Thermal correlation of the spin-½ Heisenberg model in a field on the NbO net with two types of bond at T = 6

The infinite NbO net has sites A, B and C in each cell (x,y,z). With a bare letter meaning cell 0, the bonds of type 1 are the translates of A–B, A–B(−1,−1,0), A–C and A–C(−1,0,−1); those of type 2 are the translates of B–C(0,1,0) and B–C(0,0,−1). Each site has Pauli matrices σ = (X, Y, Z), and H is the sum of σᵢ·σⱼ over bonds of type 1, −(1/2) σᵢ·σⱼ over bonds of type 2 and −Zᵢ over sites. Bound ⟨Z₁Z₂⟩, where spin 1 is on A and spin 2 is on B, in any equilibrium state at temperature T = 6 that has all of H's symmetries.

Bounds are rounded outwards (lower ones down, upper ones up), unless marked "about". Gaps come from the printed numbers.

In equilibrium no local operator a can lower the free energy, which gives the energy–entropy balance ⟨a†[H,a]⟩/T ≥ ⟨a†a⟩ ln(⟨a†a⟩/⟨aa†⟩). The right side is convex, and so at least its tangent (1 + t)⟨a†a⟩ − c⟨aa†⟩ whenever c ≥ eᵗ.

Number the nearby sites 3 = B(−1,−1,0), 4 = C, 5 = C(−1,0,−1), 6 = A(1,1,0), 7 = C(0,1,0), 8 = C(0,0,−1). Then [H, X₁] = −2iZ₁Y₂ + 2iY₁Z₂ − 2iZ₁Y₃ + 2iY₁Z₃ − 2iZ₁Y₄ + 2iY₁Z₄ − 2iZ₁Y₅ + 2iY₁Z₅ − 2iY₁ and [H, Z₁] = −2iY₁X₂ + 2iX₁Y₂ − 2iY₁X₃ + 2iX₁Y₃ − 2iY₁X₄ + 2iX₁Y₄ − 2iY₁X₅ + 2iX₁Y₅, and so on. Symmetry, with complex conjugation, reduces the averages needed below to m₁ = ⟨Z₁Z₂⟩, m₂ = ⟨X₁X₂⟩, m₃ = ⟨X₂X₇⟩, m₄ = ⟨Z₂Z₇⟩, m₅ = ⟨Z₁Z₆⟩, m₆ = ⟨Z₁Z₇⟩, m₇ = ⟨Z₂Z₃⟩, m₈ = ⟨Z₂Z₄⟩, m₉ = ⟨Z₁⟩ and m₁₀ = ⟨Z₂⟩. Each inequality is scaled to whole numbers.

For an upper bound:
a = X₁X₂ + Y₁Y₂ has ⟨a†a⟩ = 2 − 2m₁, ⟨aa†⟩ = 2 − 2m₁ and ⟨a†[H,a]⟩ = −16m₁ − 16m₂ + 4m₃ + 4m₄ + 4m₅ − 4m₆ + 4m₇ + 8m₈, and with t = 0, c = 1 gives −4m₁ − 4m₂ + m₃ + m₄ + m₅ − m₆ + m₇ + 2m₈ ≥ 0.
a = X₁ − iY₁ has ⟨a†a⟩ = 2 + 2m₉, ⟨aa†⟩ = 2 − 2m₉ and ⟨a†[H,a]⟩ = 4 − 16m₁ − 16m₂ + 4m₉ − 16m₁₀, and with t = 1/8, c = 17/15 gives 41 − 160m₁ − 160m₂ − 231m₉ − 160m₁₀ ≥ 0.
a = X₂ − X₁Z₂ + iY₁ − iZ₁Y₂ has ⟨a†a⟩ = 4 + 4m₁, ⟨aa†⟩ = 4 − 4m₁ and ⟨a†[H,a]⟩ = −8 − 24m₁ − 32m₂ + 8m₃ + 4m₄ − 4m₅ + 4m₆ − 4m₇ − 8m₈, and with t = 1/8, c = 17/15 gives −39 − 391m₁ − 160m₂ + 40m₃ + 20m₄ − 20m₅ + 20m₆ − 20m₇ − 40m₈ ≥ 0.
a = X₂ + X₁ − iY₁Z₂ − iZ₁Y₂ has ⟨a†a⟩ = 4 + 4m₁, ⟨aa†⟩ = 4 − 4m₁ + 8m₂ and ⟨a†[H,a]⟩ = −16m₁ − 32m₂ + 8m₃ + 4m₄ − 4m₅ + 4m₆ − 4m₇ − 8m₈ + 8m₉ + 8m₁₀, and with t = 1/2, c = 5/3 gives 1 − 23m₁ + 12m₂ + 2m₃ + m₄ − m₅ + m₆ − m₇ − 2m₈ + 2m₉ + 2m₁₀ ≥ 0.
The positive operator (1 − X₂X₇)(1 − Y₂Y₇) gives 1 − 2m₃ − m₄ ≥ 0.
Added with weights 163, 1, 3, 105, 244, these make 273 − 4400m₁ − 32m₂ + 5m₃ + 84m₄ − 2m₅ + 2m₆ − 2m₇ − 4m₈ − 21m₉ + 50m₁₀ ≥ 0. As no m exceeds 1 in size, m₁ ≤ 19/176, about 0.108.

Imposing this for every a on k connected sites, at 12 equally spaced t up to ±1.375, with stationarity and positive density matrices on k + 1 sites, is a semidefinite program. Gaps are relative to the size of the last interval's midpoint, −0.206.
k | shapes of k sites | unknown averages | m₁ ≥ | m₁ ≤ | gap | time
1 | 2 | 6 | −1.000 | 0.342 | 651% | 0.1 s
2 | 2 | 32 | −0.537 | 0.021 | 271% | 0.4 s
3 | 5 | 200 | −0.383 | −0.029 | 172% | 12 s

At k = 3, the range is [−0.958, 1.000] without the balance inequalities, [−0.881, 0.018] with only the negative t, [−0.384, −0.025] with only the positive t, and [−0.396, −0.024] with four t up to ±1.125. Leaving out stationarity gives [−0.384, −0.028]. At other temperatures, with the t spaced to suit, it is [−0.054, −0.031] at T = 24, [−0.140, −0.043] at T = 12, [−0.742, 0.025] at T = 3 and [−0.902, 0.054] at T = 3/2.